Weighted clusters for the spin-1/2 Heisenberg model on a bond-depleted simple cubic lattice, J = (0.6, 0.4, 1, 0.8)

Spins 1/2 sit on an infinite simple cubic lattice with 1/3 of its bonds removed. Its 3D cell has four sites (A1, A2, B1, B2), and B2(0,0,−1) is B2 shifted by (0,0,−1) cells. Each cell's eight bonds form four symmetry classes:
class 1, J₁ = 0.6: A1–B1, A2–B2 (making dimers)
class 2, J₂ = 0.4: A1–B2(0,0,−1), A2–B1(0,1,0) (making dimers)
class 3, J₃ = 1: A1–B1(−1,0,0), A2–B2(1,0,0) (making dimers)
class 4, J₄ = 0.8: A1–A2, A1–A2(0,−1,−1) (making chains)
H = Σ J Sᵢ·Sⱼ counts each bond once, with ħ = 1. Bound the ground-state energy per site, e.

Bounds are rounded outwards (lower ones down, upper ones up). Unless stated otherwise, gaps and percentages come from the printed numbers.

Let c₁, c₂, c₃, c₄ be the means of ⟨S·S⟩ over each class. Then e = 0.3 c₁ + 0.2 c₂ + 0.5 c₃ + 0.4 c₄. Adding angular momenta shows c₁ + c₃ ≥ −1 on a two-arm star (A1, B1, B1(−1,0,0)), c₃ + 2c₄ ≥ −5/4 on a three-arm star (A1, A2, B1(−1,0,0), A2(0,−1,−1)) and c₁ + c₂ + c₃ ≥ −5/4 on a three-arm star (A1, B1, B1(−1,0,0), B2(0,0,−1)). Multiplying by 0.1, 0.2 and 0.2 and summing gives e ≥ −0.6000.

Any state bounds e from above. These repeat a unit along the given cell vectors, perhaps with commuting or disjoint gates on top, so that interval arithmetic can evaluate them on the infinite lattice.
optimized unit | repeated by | e ≤
eight unentangled spins | (1,0,0) (0,1,1) (0,1,−1) | −0.35 + 10⁻⁶
eight spins with 16 commuting gates exp(−iθSᶻSᶻ), one a bond, in local axes | (1,0,0) (0,1,1) (0,1,−1) | −0.4572
two 12-site clusters | (2,−1,−1) (1,1,1) (0,1,−1) | −0.4432
one 16-site cluster joined by four 4-site gates | (1,1,1) (1,−1,−1) (0,1,−1) | −0.4611

For Anderson's cluster bound, spread one cell's total couplings, 1.2 for c₁, 0.8 for c₂, 2 for c₃ and 1.6 for c₄, over the matching terms in a cluster, to make an operator W. Averaged over its symmetry copies, ⟨W⟩ = 4e in the ground state, so e ≥ λ/4 for its lowest eigenvalue λ. The weights can be tuned, and other terms added with weights that cancel over equivalent places, since neither changes that average. These are four of 34 clusters tried with tuned weights, each the best trade-off of bound and simplicity in its size range, except IV, picked as a weaker contrast:
I, a class-2 bond with its six neighbours: A1, B2(0,0,−1), A2(0,0,−1), B1(−1,0,0), A2(−1,0,−1), B1, A2, A2(0,−1,−1)
II, a hexagon with four of its twelve neighbours: A1, B1, A1(1,0,0), B2(1,0,−1), A2(0,0,−1), B2(0,0,−1), B1(−1,0,0), A2, A2(0,−1,−1), A2(−1,0,−1)
III, a class-1 bond with its six neighbours and five further sites: A1, B1, A1(1,0,0), A2(0,−1,0), B1(−1,0,0), B2(0,0,−1), B2(1,0,−1), A2, A2(0,−1,−1), B2(1,0,0), B2(1,−1,−1), A2(1,0,0), A2(1,−1,−1)
IV, a class-3 bond with its six neighbours and five further sites: A1, B1(−1,0,0), A1(−1,0,0), B1, B2(0,0,−1), A2(−1,−1,0), A2(0,−1,0), A2, A2(0,−1,−1), B2, B2(0,−1,−1), A2(−1,0,0), A2(−1,−1,−1)

The table has certified lower bounds on e, with the number of free weights in brackets. The gap is from a row's best bound to the best trial state's energy, relative to that energy's magnitude, 0.4611.
cluster | sites | bonds by class | equal weights | tuned weights | added pair terms | added four-site terms | gap | seconds
I | 8 | 2+1+2+2 | −0.5403 | −0.5180 (2) | −0.5172 (3) | none free | 12% | 0.1
II | 10 | 2+2+4+2 | −0.5614 | −0.5126 (5) | −0.5105 (11) | −0.5105 (17) | 11% | 0.6
III | 13 | 3+3+4+4 | −0.5470 | −0.5083 (6) | −0.5018 (16) | not run | 8.8% | 2
IV | 13 | 4+3+3+4 | −0.5849 | −0.5191 (6) | −0.5050 (17) | not run | 9.5% | 2
On III, tuned weights close 45% of the gap from −0.5470 and added pair terms 7.6%.

Number the sites of III from 1 to 13. Each row's terms share its weight evenly.
for | terms | equal weight | mean in a ground state of that W | tuned weight
c₁ | 1–2 | 0.4 | −0.258 | 1.13
c₁ | 10–12, 11–13 | 0.8 | −0.397 | 0.07
c₂ | 1–6 | 4/15 | −0.281 | 0.65
c₂ | 2–4 | 4/15 | −0.512 | 0.06
c₂ | 3–7 | 4/15 | −0.322 | 0.09
c₃ | 1–5 | 0.5 | −0.489 | 1.37
c₃ | 2–3 | 0.5 | −0.356 | 0.39
c₃ | 8–10, 9–11 | 1 | −0.554 | 0.24
c₄ | 1–8, 1–9 | 0.8 | −0.258 | 1.44
c₄ | 3–12, 3–13 | 0.8 | −0.358 | 0.16
Equal weights let c₃ be −0.554 on 8–10 but −0.356 on the equivalent 2–3. Tuning gives these two terms the weights 0.12 and 0.39, and both means become −0.489 in a mixture of the tuned W's lowest states. For total Sᶻ = 1/2, 3/2, 5/2, 7/2, 9/2, W's lowest levels are −2.0331, −2.0331, −2.0101, −1.9218, −1.8110, and no other sector goes below the least of them. With these rounded weights, interval Cholesky factorization proves W ≥ −2.0331, so e ≥ −0.5083.

That optimum still tells apart operators that the lattice makes equivalent. Added terms equalize the sets (a), (b) and (c) in turn, each the best of up to four tried, using four of the ten further free weights.
set | added terms | mean just before its turn | weight
(a) | S·S on 2–7 | 0.196 | −0.323
(a) | S·S on 5–6 | 0.230 | 0.323
(b) | S·S on 1–10, 1–11 | 0.201 | −0.625
(b) | S·S on 2–12, 2–13 | 0.205 | −0.03
(b) | S·S on 5–8, 5–9 | 0.221 | 0.655
(c) | S·S on 1–3 | 0.206 | −0.206
(c) | S·S on 8–12, 9–13 | 0.223 | 0.206
The ten earlier weights are now 1.02, 0.18, 0.712, 0.054, 0.034, 1.303, 0.458, 0.239, 1.394, 0.206. With this rounding, W ≥ −2.0122, so e ≥ −0.5031, a gain of 0.0052. With unrounded weights, the three steps bring 47%, 40% and 13% of the gain. The table's −0.5018 comes from a separate certificate, with all 16 free weights tuned to seven decimals.

The best lower bound is the table's entry for III with added pair terms, whose certificate isn't printed. So −0.5018 ≤ e ≤ −0.4611, which is 0.1111 to 0.1518 below the unentangled state's −0.35. Quantum Monte Carlo on 1152 sites at temperature 1/40 gives an uncertified −0.4687 ± 0.0001, 81% of the way from the lower bound to the upper.
uncertified mean | optimum of cluster III | best trial state | difference × coefficient in e
c₁ | −0.3176 | −0.2785 | 0.0117
c₂ | −0.2689 | −0.1852 | 0.0167
c₃ | −0.4912 | −0.4667 | 0.0123
c₄ | −0.2678 | −0.2681 | −0.0001
The last column adds up to 0.0406, which differs from cluster III's gap of 0.0407 owing to rounding.

Retuning cluster III, without added terms, at other values of J₂ gives these bounds, beside its uncertified means:
J₂ | e ≥ | c₁ | c₂ | c₃ | c₄
−0.2 | −0.4861 | −0.34 | 0.19 | −0.51 | −0.27
0 | −0.4701 | −0.34 | −0.06 | −0.53 | −0.26
0.2 | −0.4845 | −0.34 | −0.20 | −0.51 | −0.27
0.6 | −0.5388 | −0.33 | −0.33 | −0.47 | −0.27
0.8 | −0.5748 | −0.31 | −0.39 | −0.44 | −0.27
1.2 | −0.6611 | −0.27 | −0.48 | −0.39 | −0.25
Used as a trial state at another J₂, the original ground state has energy e + (0.5 c₂)(J₂ − 0.4), which can't be below that row's bound. Since e ≤ −0.4611, J₂ = 1.2 gives c₂ ≥ (−0.6611 + 0.4611)/0.4 ≥ −0.500 and J₂ = 0 gives c₂ ≤ (−0.4701 + 0.4611)/(−0.2) ≤ 0.045.